Klein–Gordon levels of a spinless particle in a Coulomb potential with a Gaussian well, from both sides

In the continuum in three dimensions (ħ = c = 1, unit mass), (E − V)²ψ = (1 − ∇²)ψ with V = −0.2/r − 0.3e^(−0.5r²). The less singular solution is taken at r = 0. Bound the lowest positive E for ℓ = 0, ℓ = 1 and ℓ = 2. Errors are relative to the binding energy 1 − E.

Bounds are rounded outwards (lower ones down, upper ones up). Errors come from the printed numbers.

In each sector, and for any φ(r), completing a square gives 1 − ∇² ≥ M = 1 + φ′ + (2ℓ + 2)φ/r − φ². A solution needs (E − V)² ≥ M somewhere, and V ≤ 0, so E ≥ inf L with L = V + √M. From above, a trial energy E < 1 is at or above the level once ⟨(E − V)²⟩ ≥ 1 + ⟨p²⟩ in some state, so any reduced radial function u gives E ≤ ⟨V⟩ + √(1 + ⟨p²⟩ − ⟨V²⟩ + ⟨V⟩²). From a simple start, and with coefficients from convex optimization, each step adds the term that does best and can be rounded and proved in interval arithmetic, with near ties going to the shorter formula. A few of the others, picked by rank, are compared with it, using unrounded and uncertified optima. The tables give L at a few radii, the lower bound's error, and the time to round and prove it. Errors are measured from the middle of a validated node count's interval.

Take ℓ = 0.
1. With φ = 0.1/r + 0.42, M = 0.09/r² + 0.756/r + 0.8236 and L ≥ 0.9075, tightest at r ≈ 0.94 and ∞.
2. Adding r/(4 + r²) removes 78% of the error. That gain would be 94% as large with r e^(−0.5r) and 40% with r/(1 + r). With φ = 0.09/r + 0.2 + 1.03r/(4 + r²), M = 0.0819/r² + 0.364/r + 0.96 + 2.9046/(4 + r²) − 0.412r/(4 + r²) − 3.1209r²/(4 + r²)² and L ≥ 0.9458, tightest at r ≈ 4.6.
3. Adding r e^(−r) removes 59% of the error. That gain would be 88% as large with r/(25 + r²) and 38% with r/(10 + r). With φ = 0.05/r + 0.2 + 0.78r/(4 + r²) + 0.23r e^(−r), M = 0.0475/r² + 0.38/r + 0.96 + 2.262/(4 + r²) − 0.312r/(4 + r²) + 0.667e^(−r) − 0.322r e^(−r) − 2.1684r²/(4 + r²)² − 0.3588r²e^(−r)/(4 + r²) − 0.0529r²e^(−2r) and L ≥ 0.9522, tightest at r ≈ 1.2 and 3.9.
4. Adding r e^(−0.5r) removes 66% of the error. That gain would be 68% as large with r/(100 + r²) and 33% with r/(10 + r). With φ = 0.064/r + 0.18 + 1.59r/(4 + r²) + 0.217r e^(−r) − 0.247r e^(−0.5r), φ′ + 2φ/r = 0.064/r² + 0.36/r + 1.59(12 + r²)/(4 + r²)² + 0.217(3 − r)e^(−r) + 0.1235(r − 6)e^(−0.5r) and L ≥ 0.9551, tightest at r ≈ 1.4, 3.7 and 8.5.
A node count gives 0.956613 < E < 0.956614.
step | L(0.4) | L(1.3) | L(3.1) | L(6.1) | L(10) | error | time
1 | 1.0331 | 0.9249 | 0.9707 | 0.9419 | 0.9287 | 113% | 50 ms
2 | 0.9585 | 0.9590 | 0.9546 | 0.9485 | 0.9581 | 25% | 80 ms
3 | 0.9690 | 0.9524 | 0.9542 | 0.9577 | 0.9649 | 10% | 0.2 s
4 | 0.9575 | 0.9554 | 0.9557 | 0.9562 | 0.9558 | 3.5% | 0.3 s
u = r e^(−0.43r) has ⟨p²⟩ = 0.1849, ⟨V⟩ ≈ −0.12131 and ⟨V²⟩ ≈ 0.03495, so the root is about 1.07920 and E ≤ 0.9579 (3.0%). u = r^0.93 e^(−0.392r) has ⟨p²⟩ ≈ 0.178679, ⟨V⟩ ≈ −0.118325 and ⟨V²⟩ ≈ 0.035285, so the root is about 1.075823 and E ≤ 0.95750 (2.0%). The Schrödinger level, near 0.96708 with its rest mass, is too high by about 24%.

Take ℓ = 1.
1. With φ = 0.24/r + 0.094, M = 0.6624/r² + 0.33088/r + 0.991164 and L ≥ 0.99466, tightest at r ≈ 19.
2. Adding r/(4 + r²) removes 93% of the error. That gain would be 96% as large with e^(−r). With φ = 0.553/r + 0.10047 − 0.53r/(4 + r²), M = 1.353191/r² + 0.29076018/r + 0.9899057791 − 2.06382/(4 + r²) + 0.1064982r/(4 + r²) + 0.7791r²/(4 + r²)² and L ≥ 0.994937, tightest at r ≈ 46.
3. Adding e^(−r) removes 46% of the error. That gain would be 60% as large with r e^(−r). With φ = 0.4/r + 0.10037 − 0.3793r/(4 + r²) + 0.281e^(−r), M = 1.04/r² + 0.321184/r + 0.9899258631 − 1.59306/(4 + r²) + 0.076140682r/(4 + r²) + 0.8992e^(−r)/r − 0.33740794e^(−r) + 0.61473151r²/(4 + r²)² + 0.2131666r e^(−r)/(4 + r²) − 0.078961e^(−2r) and L ≥ 0.994946, tightest at r ≈ 7.0 and 30.
A node count gives 0.994956683 < E < 0.994956684.
step | L(6) | L(14) | L(23) | L(36) | L(60) | error | time
1 | 0.99851 | 0.99476 | 0.99470 | 0.99488 | 0.99510 | 5.9% | 60 ms
2 | 0.995192 | 0.994938 | 0.994938 | 0.994937 | 0.994937 | 0.39% | 0.2 s
3 | 0.994959 | 0.994947 | 0.994947 | 0.994947 | 0.994947 | 0.21% | 0.3 s
u = r² e^(−0.1r) has ⟨p²⟩ = 0.01, ⟨V⟩ ≈ −0.01000992 and ⟨V²⟩ ≈ 0.00013614, so the root is about 1.00496968 and E ≤ 0.9949598 (0.062%). u = r^1.95 e^(−0.0989r) has ⟨p²⟩ ≈ 0.010291459, ⟨V⟩ ≈ −0.010155659 and ⟨V²⟩ ≈ 0.000141854, so the root is about 1.005113298 and E ≤ 0.99495764 (0.019%).

Take ℓ = 2.
1. With φ = 0.124/r + 0.065, M = 0.604624/r² + 0.37388/r + 0.995775 and L ≥ 0.997744, tightest at r ≈ 45.
2. Adding r/(4 + r²) removes 99% of the error. That gain would be 99% as large with e^(−0.5r). With φ = 0.222/r + 0.066701 − 0.2138r/(4 + r²), M = 1.060716/r² + 0.370590756/r + 0.995550976599 − 1.4016728/(4 + r²) + 0.0285213476r/(4 + r²) + 0.38188956r²/(4 + r²)² and L ≥ 0.99777294, tightest at r ≈ 39.
3. Adding r/√(25 + r²) removes 64% of the error. That gain would be 141% as large with r/(25 + r²) (which couldn't be rounded and proved). With φ = 0.233/r + 0.062 − 0.2233r/(4 + r²) + 0.004684r/√(25 + r²), φ′ + 6φ/r = 1.165/r² + 0.372/r − 0.2233(28 + 5r²)/(4 + r²)² + 0.004684(175 + 6r²)/(25 + r²)^(3/2) and L ≥ 0.99777318, tightest at r ≈ 21 and 57.
A node count gives 0.9977733134 < E < 0.9977733135.
step | L(20) | L(32) | L(50) | L(73) | L(100) | error | time
1 | 0.997959 | 0.997767 | 0.997746 | 0.997765 | 0.997787 | 1.3% | 60 ms
2 | 0.99777511 | 0.99777299 | 0.99777297 | 0.99777301 | 0.99777303 | 0.017% | 0.2 s
3 | 0.99777319 | 0.99777325 | 0.99777319 | 0.99777321 | 0.99777330 | 0.0060% | 0.3 s
u = r³ e^(−0.067r) has ⟨p²⟩ = 0.004489, ⟨V⟩ ≈ −0.0044666710 and ⟨V²⟩ ≈ 0.0000239422, so the root is about 1.0022399957 and E ≤ 0.997773325 (0.00052%).

Without the node counts, the best bounds above put the steps from one of these levels to the next between 0.0374 and 0.0399, and between 0.002815 and 0.002828.